Closing an energy window from both sides: 9 electrons in 8 orbitals of the radical [CH]=CC#N with its C2–C3 bond stretched to 2.35 Å

The radical C₃H₂N (SMILES [CH]=CC#N, with its heavy atoms numbered from the left), with its C2–C3 bond stretched from 1.42 to 2.35 Å. It lies in the xy plane. Bond lengths in Å: C1–C2 1.30; C3–N 1.14. We keep 9 electrons in 8 localized ROHF/6-31G orbitals of the doublet, and freeze the other 18. Filled in the mean field: 1 = sp(N), 2 = π(C3–N), 3 = σ(C2–C3), 4 = πz(C1–C2). Half filled: 5 = sp(C1) + sp(C3). Empty: 6 = σ*(C1–C2–C3), 7 = πz*(C1–C2), 8 = π*(C3–N).

H = Σ h_pq E_pq + ½ Σ (pq|rs)(E_pq E_rs − δ_qr E_ps), where E_pq = a_p†a_q + b_p†b_q, and a and b annihilate up and down electrons. Our bounds are for this finite model, defined by these rounded integrals, with h_pq = h_qp, (pq|rs) = (qp|rs) = (rs|pq) and all others zero. Repulsion integrals under 12 were replaced by their mean field. All energies are in millihartree.
h11 = −3101, h22 = −3016, h33 = −2949, h44 = −2462, h55 = −2362, h66 = −2497, h77 = −2184, h88 = −2717, h12 = 1, h13 = 43, h15 = −21, h16 = 18, h23 = 2, h25 = −2, h28 = 89, h35 = −97, h36 = 91, h47 = 103, h56 = 246, h58 = −4, h68 = −1
(11|11) = 754, (11|22) = 484, (11|33) = 223, (11|44) = 127, (11|55) = 137, (11|66) = 181, (11|77) = 126, (11|88) = 494, (22|22) = 520, (22|33) = 329, (22|44) = 156, (22|55) = 171, (22|66) = 245, (22|77) = 155, (22|88) = 525, (33|33) = 492, (33|44) = 288, (33|55) = 270, (33|66) = 425, (33|77) = 290, (33|88) = 370, (44|44) = 464, (44|55) = 391, (44|66) = 400, (44|77) = 473, (44|88) = 166, (55|55) = 506, (55|66) = 346, (55|77) = 419, (55|88) = 183, (66|66) = 518, (66|77) = 414, (66|88) = 271, (77|77) = 504, (77|88) = 165, (88|88) = 556
(12|12) = 45, (18|18) = 56, (23|23) = 21, (28|28) = 159, (35|35) = 53, (36|36) = 112, (38|38) = 36, (45|45) = 18, (46|46) = 14, (47|47) = 145, (56|56) = 73, (57|57) = 23, (67|67) = 18, (68|68) = 13
(11|13) = −14, (11|15) = 42, (11|16) = −45, (11|28) = −174, (11|35) = 39, (11|36) = −39, (11|47) = −13, (11|56) = −39, (22|13) = −17, (22|15) = 17, (22|16) = −15, (22|28) = −41, (22|35) = 68, (22|36) = −75, (22|47) = −20, (22|56) = −61, (33|16) = 18, (33|28) = 98, (33|35) = 64, (33|36) = −35, (33|47) = −58, (33|56) = −80, (44|13) = 13, (44|15) = −18, (44|16) = 17, (44|28) = 27, (44|35) = −58, (44|36) = 75, (44|56) = 29, (55|15) = −20, (55|28) = 30, (55|35) = −66, (55|47) = 84, (55|56) = 94, (66|15) = −15, (66|16) = 26, (66|28) = 61, (66|36) = 74, (66|47) = −82, (66|56) = −44, (77|13) = 14, (77|15) = −19, (77|16) = 17, (77|28) = 27, (77|35) = −63, (77|36) = 77, (77|56) = 42, (88|13) = −18, (88|15) = 17, (88|16) = −14, (88|28) = −21, (88|35) = 80, (88|36) = −90, (88|47) = −22, (88|56) = −71
(12|18) = −47, (13|36) = 13, (15|28) = −15, (16|28) = 19, (18|38) = −13, (23|38) = 27, (23|68) = −15, (26|38) = −14, (28|35) = 26, (28|36) = −32, (28|56) = −20, (35|36) = −53, (35|47) = −17, (35|56) = −44, (36|47) = −48, (38|58) = 15, (38|68) = −21, (45|57) = 15, (47|56) = 66

We want a narrow window on the energy E of the lowest doublet. Is the lower bound or the trial state more at fault? The variational 2-RDM (two-electron reduced density matrix) lower bound, or bootstrap, is a semidefinite program. Its unknowns are the one- and two-body moments (expectation values), and it minimizes ⟨H⟩ under conditions that the true state meets. The moments that it finds, the minimizer, need not be those of any state. They can be taken real, and averaged over spin rotations and the changes of orbitals' signs that leave H unchanged. For an open shell, averaging over rotations makes the program smaller but the bound weaker. We start with the sum rules ⟨N⟩ = 9, ⟨E_pq N⟩ = 9⟨E_pq⟩ and ⟨S²⟩ = ¾, and with ⟨O†O⟩ ≥ 0 for every O that removes two electrons (the P condition), adds two (Q) or moves one (G). At each step we try further conditions, going on to larger ones, up to a limit, if none gains much. We shortlist them by their results, and from that list keep the cheapest that gains at least three quarters as much as the best. We then try some larger trial states, and take the smallest that would gain more than that condition did. As if full CI were out of reach, we allow at most 1999 coefficients.

For orbital 1, say, α1 = a1†a1, β1 = b1†b1, α1′ = 1 − α1, n1 = E11, m1 = 2 − n1, q1 = n1 − 1, S1 is its spin, and s1 and d1 project on single and double occupation. A configuration lists the number of electrons in each orbital. The upper bound comes from a cheap configuration-interaction (CI) trial state, here CI in the configurations 22221000, 22201020, 20221002, 22021200, 22210110, 22111110 and 22121100, at −15109.084. Its main configurations, with their weights rounded down, are 22221000 91.3%, 22201020 2.9%, 20221002 2.6%, 22121100 1.1%, 22021200 1.0%, 22210110 0.58%. We start from the minimizer's likeliest configuration, and add others, now and later, in order of their gains in perturbation theory. Numbers are computed in floating point unless they are called proved. Proved bounds are rounded outwards. Unproved energies and gains can be off by 1 in their last digit, as we round them so that they add up. Working uses the printed numbers, an expectation value given without working uses the unrounded moments, and a 0 may be a small number rounded.

Step 1. P, Q and G give −15164.066, which leaves a gap of 54.982. We show a few of the moments, rounded, in units of 10⁻⁴. We mostly pick ones that differ a lot from the trial state's, or that a test below depends on.
moment | meaning | trial state | minimizer
d8 | π*(C3–N) doubly occupied | 265 | 418
q5 | excess electrons in orbital 5 | −58 | 712
s5 | orbital 5 singly occupied | 9942 | 9162
m3n6 | holes in σ(C2–C3) times electrons in σ*(C1–C2–C3) | 555 | 1695
S2·S8 | spin correlation of π(C3–N) and π*(C3–N) | 0 | −51
S5·S6 | spin correlation of orbital 5 and σ*(C1–C2–C3) | −83 | −509
E65 | an electron from orbital 5 to σ*(C1–C2–C3) | 0 | −1553
Against the trial state, the minimizer changes the terms of H that move no electrons by +84.83. Among the others, it saves most on moving an electron from orbital 5 to σ*(C1–C2–C3) (−24.41), then two electrons from πz(C1–C2) and orbital 5 to σ*(C1–C2–C3) and πz*(C1–C2) (−16.66), then an electron from σ(C2–C3) to σ*(C1–C2–C3) (−12.88).

Erdahl's T1 condition is ⟨O†O + OO†⟩ ≥ 0 for any sum O of products of three annihilators. The three-body terms cancel. T2 is like T1, but for products of a creator followed by two annihilators. The negative eigenvalues of the whole T1 matrix, over spin orbitals, add up to −8138 in those units, with most weight on products of the orbitals 356 (14%), 238 (11%), 457 (6%) and 346 (6%). Those of T2 add up to −28694, led by 6†36 (4%), 6†56 (4%), 6†28 (4%) and 3†35 (3%).

To find the numbered tests, we scan thousands of simple inequalities at the minimizer, and pick a few that it breaks, favouring short ones with a large estimated gain.

(1) W = S2·S8 − S3·S8 vanishes unless π*(C3–N) has an unpaired electron. If only orbital 2 has one too, W ≥ −¾, and if only 3 has, W ≥ −¼. If both have, W is 0 in the quartet and ±½√3 in the doublets. So, rounding down, W ≥ −⅞ s8.
⟨⅞ s8 + S2·S8 − S3·S8⟩ = ⅞(27) + (−51) − 22 ≈ −49, which is impossible. The trial state gives 0.

(2) X = α5 + α6 − α3′ takes integer values, so X(X − 1) ≥ 0.
⟨½X(X − 1)⟩ = ⟨α3′ − α3′α5 − α3′α6 + α5α6⟩ = 617 − 457 − 419 + 49 = −210, which is impossible. The trial state gives 0.

T2′ extends T2 by letting each of its two squares add its own single annihilators, on any of the same orbitals, to O. Braces limit O to some orbitals. Three sets in braces give the orbitals for each of O's three factors. We can ask that a few orbitals have a positive reduced density matrix, with only the electron numbers and spins that the other orbitals can complete. Its higher moments are new unknowns, shared with any other condition on those orbitals.
A condition's cost is its number of Lagrange multipliers: one for an equation or inequality, and r(r + 1)/2 for each spin block with r rows, which makes 6304 for P, Q and G. Its least eigenvalue is that of its matrix at the current minimizer, in the moments' units, with a row for each distinct product of operators. Its gain is the rise in the bound when we add it and solve again. A density matrix has a row for each allowed state. Higher moments are chosen to make the least eigenvalue as large as possible, even where kept conditions share them.
To search for good orbitals for a type of condition, we estimate the gains of many choices, solve with up to three of the most promising, and list the best. Other candidates may just take the orbitals of a numbered test. In all we solve with 12 conditions, and list 8.
condition | cost | least eigenvalue | gain
(1) alone | 1 | – | 0.290
(2) alone | 1 | – | 3.598
density matrix of {3,5,6} | 105 | −15 | 5.852
T1 on {1,3,5,6} | 220 | −212 | 5.076
T2 on {5,6,8}†{8}{2,3,5,8} | 276 | −156 | 2.613
(1) for every choice of orbitals | 336 | – | 0.709
T1 on {6,8}{2,3,5,6}{2,3,5,8} | 573 | −215 | 8.701
T2′ on {1,3,5,6}†{3,5}{3,5,6} | 898 | −250 | 4.521
We keep T1 on {6,8}{2,3,5,6}{2,3,5,8}, and the gap falls to 46.281.

We can also lower the upper bound. The trial state has 13 coefficients, one for each spin-adapted configuration, and we try some with more.
trial state | coefficients | fall in energy
the same CI with 22022100 and 21121101 added | 19 | 6.229
CI with a fixed number of electrons in each group of orbitals (3 in {1,5}, 2 in {2,8}, 2 in {3,6}, 2 in {4,7}) | 152 | 5.457
CI with at most one singly occupied orbital | 280 | −3.457
multireference CISD (up to two electrons moved from 22221000 or 22201020) | 470 | 21.361
We move to multireference CISD (up to two electrons moved from 22221000 or 22201020), at −15130.445, and the gap falls to 24.920.

Step 2.
moment | meaning | trial state | minimizer
d8 | π*(C3–N) doubly occupied | 268 | 394
q5 | excess electrons in orbital 5 | 106 | 363
m3n8 | holes in σ(C2–C3) times electrons in π*(C3–N) | 72 | 451
n6n8 | electrons in σ*(C1–C2–C3) times electrons in π*(C3–N) | 45 | 600
E74E65 | electrons from πz(C1–C2) to πz*(C1–C2) and from orbital 5 to σ*(C1–C2–C3) | −1256 | −2118

The negative eigenvalues of T1 add up to −3348, led by 457 (14%), 346 (7%), 356 (6%) and 456 (6%). Those of T2 add up to −17680, led by 5†36 (3%), 7†47 (3%), 7†57 (3%) and 6†36 (2%).

(3) This tests the amplitude for moving two electrons from π(C3–N) and σ*(C1–C2–C3) to σ(C2–C3) and π*(C3–N) with the T2 operators u = b8†a2a8, v = b6†a3a8 and w = b5†a5a8, writing (u,v) for ⟨u†v + vu†⟩.
(u,u) = ⟨α2α8β8′ + α2′α8′β8⟩ = ⟨α8 − α2′α8 + α2′β8 − α8β8⟩ = 439 − 358 + 321 − 394 = 8
(v,v) = ⟨α3β6′α8 + α3′β6α8′⟩ = ⟨α8 + α3′β6 − α3′α8 − β6α8⟩ = 439 + 346 − 112 − 151 = 522
(w,w) = ⟨α5β5′α8 + α5′β5α8′⟩ = ⟨β5 − α5β5 + α5α8 − β5α8⟩ = 5182 − 462 + 231 − 215 = 4736
(u,v) = ⟨−a3†b8†b6a2⟩ = −151
(u,w) = ⟨−a5†b8†b5a2⟩ = −16
(v,w) = ⟨−a5†b6†b5a3⟩ = −748
For O = 20u + 7v + w, (O,O) = 400(8) + 49(522) + 4736 + 280(−151) + 40(−16) + 14(−748) = −19878, which is impossible. The trial state gives 6555.

(4) X = α1′ + α2′ + α3′ − α8 takes integer values, so X(X − 1) ≥ 0.
⟨½X(X − 1)⟩ = ⟨α8 + α1′α2′ + α1′α3′ − α1′α8 + α2′α3′ − α2′α8 − α3′α8⟩ = 439 + 24 + 2 − 85 + 34 − 358 − 112 = −56, which is impossible. The trial state gives 1.5.

We solve with 18 conditions, and list 9. From a long list like this one we also drop some at random, but never the best of all.
condition | cost | least eigenvalue | gain
(4) alone | 1 | – | 0.994
density matrix of {3,5,6} | 105 | −7.2 | 1.119
T2 on {5,6,8}†{8}{2,3,5} | 216 | −47 | 0.342
T1 on {4,5,6,7} | 220 | −219 | 3.266
T2 on {4,7}†{4,5}{5,6,7} | 308 | −212 | 1.612
density matrix of {1,2,3,8} | 944 | −0.94 | 1.732
density matrix of {4,5,6,7} | 944 | −5.1 | 6.360
T2′ on {3,4,5,6,7}†{4,7}{4,5,7} | 1395 | −234 | 3.795
T1 on {1,4,5,6,7,8} | 2695 | −219 | 3.393
We keep the density matrix of {4,5,6,7}, and the gap falls to 18.560.

trial state | coefficients | fall in energy
the same CI with 20121102, 20021202, 20210112, 20122002, 22110210, 20111112, 20022102 and 22011210 added | 486 | 3.875
multireference CISD (up to two electrons moved from 22221000, 22201020 or 20221002) | 657 | 3.583
CISDT (up to three electrons moved from 22221000) | 984 | −0.029
CI with at most three singly occupied orbitals | 1400 | −3.916
The condition gained more, so the trial state stays.

Step 3.
moment | meaning | trial state | minimizer
s5 | orbital 5 singly occupied | 9684 | 9410
m2n8 | holes in π(C3–N) times electrons in π*(C3–N) | 1060 | 1376
m3n8 | holes in σ(C2–C3) times electrons in π*(C3–N) | 72 | 486
n6n8 | electrons in σ*(C1–C2–C3) times electrons in π*(C3–N) | 45 | 536
E65 | an electron from orbital 5 to σ*(C1–C2–C3) | −788 | −1184
Against the trial state, the minimizer changes the terms of H that move no electrons by +39.99. Among the others, it saves most on moving an electron from orbital 5 to σ*(C1–C2–C3) (−6.75), then two electrons from πz(C1–C2) and orbital 5 to σ*(C1–C2–C3) and πz*(C1–C2) (−6.63), then a pair from π(C3–N) to π*(C3–N) (−6.05).

The negative eigenvalues of T1 add up to −1701, led by 556 (7%), 356 (7%), 366 (5%) and 156 (5%). Those of T2 add up to −9882, led by 8†28 (3%), 6†28 (3%), 3†35 (3%) and 3†36 (2%).

(5) X = α1′ + β2′ + β3′ − β8 takes integer values, so X(X − 1) ≥ 0.
⟨½X(X − 1)⟩ = ⟨β8 + α1′β2′ + α1′β3′ − α1′β8 + β2′β3′ − β2′β8 − β3′β8⟩ = 447 + 19 + 20 − 72 + 45 − 362 − 121 = −24, which is impossible. The trial state gives 3.3.

Doublet or quartet limits O to that spin.
We solve with 14 conditions, and list 9.
condition | cost | least eigenvalue | gain
density matrix of {1,2,3,8} | 944 | −0.79 | 1.064
T1 on {3,5,6}{1,3,5,7}{3,4,5,6} | 1217 | −95 | 1.570
T2′ on {3,4,5,6,7}†{4,7}{4,5,7} | 1395 | −8.0 | 0.031
density matrices of {1,3,5,6} and {2,3,6,8} | 1888 | −2.1 | 3.458
T1 on {1,2,3,4,5,6,8} | 6958 | −103 | 2.465
T2′ on {2,3,5,6,8} | 10455 | −177 | 3.448
quartet T2 on {1,2,3,4,5,6,8} | 10878 | −72 | 2.063
all of T1 | 15792 | −106 | 3.536
T2′ on {1,2,3,5,6,8}†{2,5,6,8}{1,2,3,5,6,8} | 24480 | −201 | 5.968
The last addition has cut the gain of T2′ on {3,4,5,6,7}†{4,7}{4,5,7} from 3.795 to 0.031. We keep T2′ on {1,2,3,5,6,8}†{2,5,6,8}{1,2,3,5,6,8}, and the gap falls to 12.592.

trial state | coefficients | fall in energy
the same CI with 20121102, 20021202 and 20210112 added | 475 | 2.098
the same CI with 20121102, 20021202, 20210112, 20122002, 22110210, 20111112, 20022102 and 22011210 added | 486 | 3.875
multireference CISD (up to two electrons moved from 22221000, 22201020 or 20221002) | 657 | 3.583
CISDTQ (up to four electrons moved from 22221000) | 1835 | 5.349
The condition gained more, so the trial state stays.

Step 4. The unit is now 10⁻³.
moment | meaning | trial state | minimizer
m3 | holes in σ(C2–C3) | 82 | 121
n6 | electrons in σ*(C1–C2–C3) | 72 | 100
s5 | orbital 5 singly occupied | 968 | 934
E65 | an electron from orbital 5 to σ*(C1–C2–C3) | −79 | −125
E74E65 | electrons from πz(C1–C2) to πz*(C1–C2) and from orbital 5 to σ*(C1–C2–C3) | −126 | −182

The negative eigenvalues of T1 add up to −47, led by 356 (15%), 557 (12%), 357 (7%) and 456 (7%). Those of T2 add up to −169, led by 7†47 (6%), 7†57 (5%), 4†47 (5%) and 4†45 (4%).

We solve with 6 conditions, and list 5.
condition | cost | least eigenvalue | gain
density matrices of {2,4,7,8} and {4,5,7,8} | 1888 | −0.11 | 0.044
T1 on {3,5,7,8}{4,5,6,8}{2,3,5,6,7,8} | 4656 | −6.0 | 1.077
T1 on {2,3,4,5,6,7,8} | 6958 | −6.5 | 1.183
T2 on {2,3,4,6,7}†{3,4,5,6,7}{3,4,5,6,7} | 9150 | −5.7 | 0.388
all of T1 | 15792 | −6.9 | 1.293
We keep T1 on {3,5,7,8}{4,5,6,8}{2,3,5,6,7,8}, and the gap falls to 11.515.

trial state | coefficients | fall in energy
the same CI with 20121102, 20021202 and 20210112 added | 475 | 2.098
the same CI with 20121102, 20021202, 20210112, 20122002, 22110210, 20111112, 20022102 and 22011210 added | 486 | 3.875
multireference CISD (up to two electrons moved from 22221000, 22201020 or 20221002) | 657 | 3.583
CISDTQ (up to four electrons moved from 22221000) | 1835 | 5.349
We move to the same CI with 20121102, 20021202 and 20210112 added, at −15132.543, and the gap falls to 9.417.

Step 5. The unit is now 10⁻⁴.
moment | meaning | trial state | minimizer
d8 | π*(C3–N) doubly occupied | 294 | 333
q5 | excess electrons in orbital 5 | 109 | 292
s5 | orbital 5 singly occupied | 9663 | 9371
S7·S8 | spin correlation of πz*(C1–C2) and π*(C3–N) | 0 | 61
E65 | an electron from orbital 5 to σ*(C1–C2–C3) | −842 | −1229
Against the trial state, the minimizer changes the terms of H that move no electrons by +26.02. Among the others, it saves most on moving an electron from orbital 5 to σ*(C1–C2–C3) (−7.43), then two electrons from πz(C1–C2) and orbital 5 to σ*(C1–C2–C3) and πz*(C1–C2) (−5.25), then two electrons from σ(C2–C3) and πz(C1–C2) to σ*(C1–C2–C3) and πz*(C1–C2) (−4.53).

The negative eigenvalues of T1 add up to −247, led by 177 (12%), 557 (11%), 447 (11%) and 367 (8%). Those of T2 add up to −2153, led by 7†47 (10%), 7†28 (7%), 4†17 (5%) and 8†28 (4%).

(6) The spin of πz*(C1–C2) can couple to π*(C3–N) only while that holds one electron, and S7·S8 is −¾ in a singlet and ¼ in a triplet. So S7·S8 ≤ ¼ s8.
⟨¼ s8 − S7·S8⟩ = ¼(128) − 61 = −29, which is impossible. The trial state gives 18.5.

We solve with 7 conditions, and list 6.
condition | cost | least eigenvalue | gain
density matrix of {7,8} | 15 | −14 | 0.003
(6) for every choice of orbitals | 56 | – | 0.003
density matrices of {2,4,7,8} and {2,5,7,8} | 1888 | −1.3 | 0.038
T1 on {1,3,4,5,6,7,8} | 6958 | −31 | 0.091
T2 on {2,7,8}†{2,3,4,7,8}{2,5,6,7,8} | 9279 | −69 | 0.014
all of T1 | 15792 | −33 | 0.216
We keep all of T1, and the gap falls to 9.201.

trial state | coefficients | fall in energy
the same CI with 20122002, 22110210 and 20022102 added | 479 | 1.252
the same CI with 20122002, 22110210, 20022102, 20111112, 22011210, 20211012, 21021201 and 22012110 added | 492 | 2.250
multireference CISD (up to two electrons moved from 22221000, 22201020 or 22121100) | 736 | 0.034
CISDTQ (up to four electrons moved from 22221000) | 1835 | 3.251
We move to the same CI with 20122002, 22110210 and 20022102 added, at −15133.795, and the gap falls to 7.949.

We stop here, as the conditions' gains have become small next to their total so far.

These five additions cost 46445. Leaving out each addition in turn would lose 0.000, 1.827, 3.725, 0.000 and 0.216. So T1 on {3,5,7,8}{4,5,6,8}{2,3,5,6,7,8}, for one, could now be dropped. For comparison, with the last trial state, P, Q and G would leave 13.404 with all of T1 at a cost of 15792, or 4.309 with all of T2′ at a cost of 164856.

For the member of the multiplet with Sz = S, which S₊ annihilates, instead of the average over rotations, P, Q and G alone would cost 18200 and leave an energy gap of 16.626.

For the conditions that we kept, the Lagrange multipliers write H as a constant plus terms with nonnegative expectation values (a sum-of-squares certificate, too long to print). Rounding them and the trial state, checking in exact arithmetic and rounding the result outwards proves −15141.745 ≤ E ≤ −15133.794.
Evaluating the certificate in the trial state shows where the remaining gap is, rounded so as to add up: 0.382 in P, 0.386 in Q, 2.948 in G, 0.749 in the density matrix of {4,5,6,7}, 2.388 in T2′ on {1,2,3,5,6,8}†{2,5,6,8}{1,2,3,5,6,8} and 1.096 in all of T1. The other conditions have under 0.001 each. Full CI, which is affordable here, gives −15136.087, so 2.292 of the gap is the trial state's own error.